Ising model on the three-layer fcc(111) film: how to share the energy among clusters

The infinite three-layer fcc(111) film consists of the integer points (x, y, z) with x − y ≡ z mod 3 and z = 0, 2 (type A) or 1 (type B), with metric R² = x² + xy + y² + 2z². Each site has a spin σ = ±1, and H = Σ J σᵢσⱼ − Σ h σᵢ, counting each pair once, with couplings labelled by symmetry class.

class | R² | example | pairs per site
1 | 3 | (0,0,0) to (1,1,0), A–A | 2
1′ | 3 | (0,0,0) to (1,0,1), A–B | 2
1″ | 3 | (1,0,1) to (0,2,1), B–B | 1
2 | 6 | (0,0,0) to (0,2,1), A–B | 2

Bound the ground-state energy per site, E₀, for (J₁, J₁′, J₁″, J₂, h) = (10, −4, −1, 6, 25), (5, 3, 4, −1, 2) and (5, 5, 4, 2, 6).

With spatial averages M = ⟨σ⟩ and C = ⟨σᵢσⱼ⟩, the energy per site is E = 2J₁C₁ + 2J₁′C₁′ + J₁″C₁″ + 2J₂C₂ − (2/3)hM_A − (1/3)hM_B. If a cluster's energy ε averages to E over its symmetry images, then E₀ ≥ min ε. Equal shares divide each coefficient by the number of such terms in the cluster. Optimized shares, from a linear program, move weight between terms that are congruent under the lattice's symmetries. Consistent marginals also allow differences of congruent products that are not in H, which average to zero too. Every bound is checked exactly on all states. The clusters need not be nested, and a site's letter also stands for its value.

sites | cluster | terms in M_A, M_B, C₁, C₁′, C₁″, C₂ | states up to symmetry
6 | a (0,0,0), b (1,1,0), c (−1,2,0), d (1,0,1), e (−1,1,1), f (0,2,1) | 3, 3, 3, 6, 3, 3 | 20
7 | a (0,0,0), b (1,1,0), c (−1,2,0), d (1,0,1), e (−1,1,1), f (0,2,1), g (0,1,2) | 4, 3, 3, 9, 3, 3 | 40
8 | a (0,0,0), b (−1,2,0), c (1,0,1), d (−1,1,1), e (2,1,1), f (0,2,1), g (2,0,2), k (1,2,2) | 4, 4, 2, 8, 5, 4 | 84
10 | a (0,0,0), b (1,1,0), c (−1,2,0), d (0,−1,1), e (1,0,1), f (−1,1,1), g (2,1,1), k (0,2,1), l (−2,3,1), m (0,1,2) | 4, 6, 3, 12, 9, 6 | 240
13 | a (2,−1,0), b (0,0,0), c (1,1,0), d (2,−2,1), e (0,−1,1), f (3,−1,1), g (1,0,1), k (−1,1,1), l (2,1,1), m (0,2,1), o (1,−1,2), p (2,0,2), r (0,1,2) | 6, 7, 6, 18, 12, 12 | 828

The 7-site cluster can be checked by hand. The table below lists its states up to symmetry, with their sums of the terms in M_A, M_B, C₁, C₁′, C₁″, C₂, and their energies.
For (10, −4, −1, 6, 25), equal shares for (M_A, M_B, C₁, C₁′, C₁″, C₂) are (−25/6, −25/9, 20/3, −8/9, −1/3, 4), which gives ε₁ ≥ −223/9. Adding (31/9)g − (31/27)(a + b + c) + (1/6)(deg + dfg + efg) − (1/6)(ade + bdf + cef), which averages to 0, gives ε₁′ ≥ −598/27.
For (5, 3, 4, −1, 2), equal shares are (−1/3, −2/9, 10/3, 2/3, 4/3, −2/3), which gives ε₂ ≥ −80/9. Adding −(1/6)g + (1/18)(a + b + c), which averages to 0, gives ε₂′ ≥ −26/3.
For (5, 5, 4, 2, 6), equal shares are (−1, −2/3, 10/3, 10/9, 4/3, 4/3), which gives ε₃ ≥ −80/9. Adding (5/3)g − (5/9)(a + b + c) − (4/9)(dg + eg + fg) + (2/9)(ad + ae + bd + bf + ce + cf), which averages to 0, gives ε₃′ ≥ −62/9.

abcdefg | sums of its terms | 18ε₁ | 27ε₁′ | 9ε₂ | 9ε₂′ | 9ε₃ | 9ε₃′
+++++++ | 4, 3, 3, 9, 3, 3 | −36 | −54 | 144 | 144 | 198 | 198
++++++− | 2, 3, 3, 3, 3, 3 | 210 | 102 | 114 | 117 | 156 | 150
+++++−+ | 4, 1, 3, 3, −1, 1 | 40 | 60 | 76 | 76 | 78 | 78
+++++−− | 2, 1, 3, 1, −1, 1 | 222 | 156 | 70 | 73 | 76 | 54
++++−−+ | 4, −1, 3, −3, −1, −1 | 92 | 138 | 56 | 56 | 6 | 6
++++−−− | 2, −1, 3, −1, −1, −1 | 210 | 138 | 74 | 77 | 44 | 6
+++−−−+ | 4, −3, 3, −9, 3, −3 | 120 | 180 | 84 | 84 | −18 | −18
+++−−−− | 2, −3, 3, −3, 3, −3 | 174 | 48 | 126 | 129 | 60 | 6
++−++++ | 2, 3, −1, 5, 3, 1 | −446 | −598 | 18 | 17 | 32 | 34
++−+++− | 0, 3, −1, −1, 3, 1 | −200 | −442 | −12 | −10 | −10 | −14
++−++−+ | 2, 1, −1, 3, −1, −1 | −434 | −598 | −26 | −27 | −48 | −38
++−++−− | 0, 1, −1, 1, −1, −1 | −252 | −502 | −32 | −30 | −50 | −62
++−+−−+ | 2, −1, −1, 1, −1, −3 | −446 | −598 | −22 | −23 | −80 | −62
++−+−−− | 0, −1, −1, 3, −1, −3 | −328 | −598 | −4 | −2 | −42 | −62
++−−+++ | 2, 1, −1, −1, −1, 3 | −82 | −52 | −74 | −75 | −40 | −38
++−−++− | 0, 1, −1, −3, −1, 3 | 100 | 44 | −80 | −78 | −42 | −62
++−−+−+ | 2, −1, −1, −3, −1, 1 | −94 | −88 | −70 | −71 | −72 | −62
++−−+−− | 0, −1, −1, −1, −1, 1 | 24 | −88 | −52 | −50 | −34 | −62
++−−−−+ | 2, −3, −1, −5, 3, −1 | −130 | −124 | −18 | −19 | −56 | −38
++−−−−− | 0, −3, −1, 1, 3, −1 | −76 | −256 | 24 | 26 | 22 | −14
+−−++++ | 0, 3, −1, 1, 3, −1 | −376 | −422 | 12 | 10 | −14 | −10
+−−+++− | −2, 3, −1, −5, 3, −1 | −130 | −266 | −18 | −17 | −56 | −58
+−−++−+ | 0, 1, −1, 3, −1, −3 | −428 | −536 | −8 | −10 | −54 | −34
+−−++−− | −2, 1, −1, 1, −1, −3 | −246 | −440 | −14 | −13 | −56 | −58
+−−+−++ | 0, 1, −1, −1, −1, 1 | −76 | 10 | −56 | −58 | −46 | −34
+−−+−+− | −2, 1, −1, −3, −1, 1 | 106 | 106 | −62 | −61 | −48 | −58
+−−+−−+ | 0, −1, −1, 1, −1, −1 | −152 | −104 | −28 | −30 | −38 | −10
+−−+−−− | −2, −1, −1, 3, −1, −1 | −34 | −104 | −10 | −9 | 0 | −10
+−−−−++ | 0, −1, −1, −3, −1, 3 | 200 | 406 | −76 | −78 | −30 | −10
+−−−−+− | −2, −1, −1, −1, −1, 3 | 318 | 406 | −58 | −57 | 8 | −10
+−−−−−+ | 0, −3, −1, −1, 3, 1 | 100 | 292 | 0 | −2 | 26 | 62
+−−−−−− | −2, −3, −1, 5, 3, 1 | 154 | 160 | 42 | 43 | 104 | 86
−−−++++ | −2, 3, 3, −3, 3, −3 | 174 | 474 | 126 | 123 | 60 | 66
−−−+++− | −4, 3, 3, −9, 3, −3 | 420 | 630 | 96 | 96 | 18 | 18
−−−++−+ | −2, 1, 3, −1, −1, −1 | 410 | 792 | 82 | 79 | 68 | 90
−−−++−− | −4, 1, 3, −3, −1, −1 | 592 | 888 | 76 | 76 | 66 | 66
−−−+−−+ | −2, −1, 3, 1, −1, 1 | 622 | 1110 | 86 | 83 | 124 | 162
−−−+−−− | −4, −1, 3, 3, −1, 1 | 740 | 1110 | 104 | 104 | 162 | 162
−−−−−−+ | −2, −3, 3, 3, 3, 3 | 810 | 1428 | 138 | 135 | 228 | 282
−−−−−−− | −4, −3, 3, 9, 3, 3 | 864 | 1296 | 180 | 180 | 306 | 306

For (10, −4, −1, 6, 25), take σ = −1 only where x + y + z ≡ 0 mod 2 (6-site cell). Its moments (M_A, M_B, C₁, C₁′, C₁″, C₂) are (0, 0, −1/3, 1/3, −1/3, −1), so E₀ ≤ −21. The table gives a lowest state of each cluster under equal shares, and its lower bounds. Gaps, in brackets, are relative to the ordering energy (a uniformly random configuration’s energy minus this one’s), 21. An entry “same” repeats the bound to its left.

sites | lowest state | equal | optimized | marginals
6 | ++−+−− | −214/9 (13%) | same | same
7 | ++−++++ | −223/9 (18%) | −610/27 (7.6%) | −598/27 (5.5%)
8 | +−+++−+− | −1199/30 (90%) | −88/3 (40%) | same
10 | ++−++−+−+− | −214/9 (13%) | −610/27 (7.6%) | −598/27 (5.5%)
13 | ++−−−+++−−−++ | −1598/63 (21%) | −21 | same

So E₀ = −21. On 7 sites equal shares pick ++−++++, which, averaged over the cluster's symmetries, gives ⟨a⟩ = 1/3 but ⟨g⟩ = 1, although these are congruent. On 7 sites optimized shares still allow ++−++++ (1/3), ++−+−−+ (1/3) and ++−+−−− (1/3), which give ⟨ade⟩ = −5/9 but ⟨deg⟩ = 1/3.

For (5, 3, 4, −1, 2), take σ = −1 only where x + y ≡ 0 mod 2 (6-site cell). Its moments are (0, 0, −1/3, −1/3, −1/3, 1), so E₀ ≤ −26/3. Gaps, in brackets, are relative to the ordering energy, 26/3. Consistent marginals gain nothing over optimized shares on these clusters.

sites | lowest state | equal | optimized
6 | ++−−++ | −28/3 (7.7%) | same
7 | ++−−++− | −80/9 (2.6%) | −26/3
8 | +−−++++− | −242/15 (86%) | −104/9 (33%)
10 | +−−+−−++++ | −80/9 (2.6%) | −26/3
13 | ++−++−−−++−++ | −580/63 (6.2%) | −26/3

So E₀ = −26/3.

For (5, 5, 4, 2, 6), take σ = −1 only where 3x + z ≡ 0, 1, 2, 4 mod 9 (9-site cell). Its moments are (1/3, −1/3, −1/3, −1/9, −1/3, −1/9), so E₀ ≤ −62/9. Gaps, in brackets, are relative to the ordering energy, 62/9.

sites | lowest state | equal | optimized | marginals
6 | ++−−+− | −22/3 (6.5%) | same | same
7 | ++−+−−+ | −80/9 (29%) | −62/9 | same
8 | +−−++++− | −64/5 (86%) | −12 (74%) | same
10 | ++−−+−−−++ | −31/3 (50%) | −62/9 | same
13 | ++−−−+−−+++−+ | −584/63 (35%) | −23/3 (11%) | −68/9 (9.7%)

So E₀ = −62/9. On 13 sites optimized shares still allow ++−−−+++−−−++ (1/4), ++−−−+−−+++−+ (1/2) and +−−+−+++−+−−+ (1/4), which give ⟨aeg⟩ = −1/2 but ⟨ade⟩ = 1/6.

The linear programs for the two largest clusters took 0.1 s on 10 sites and 0.3 s on 13 sites.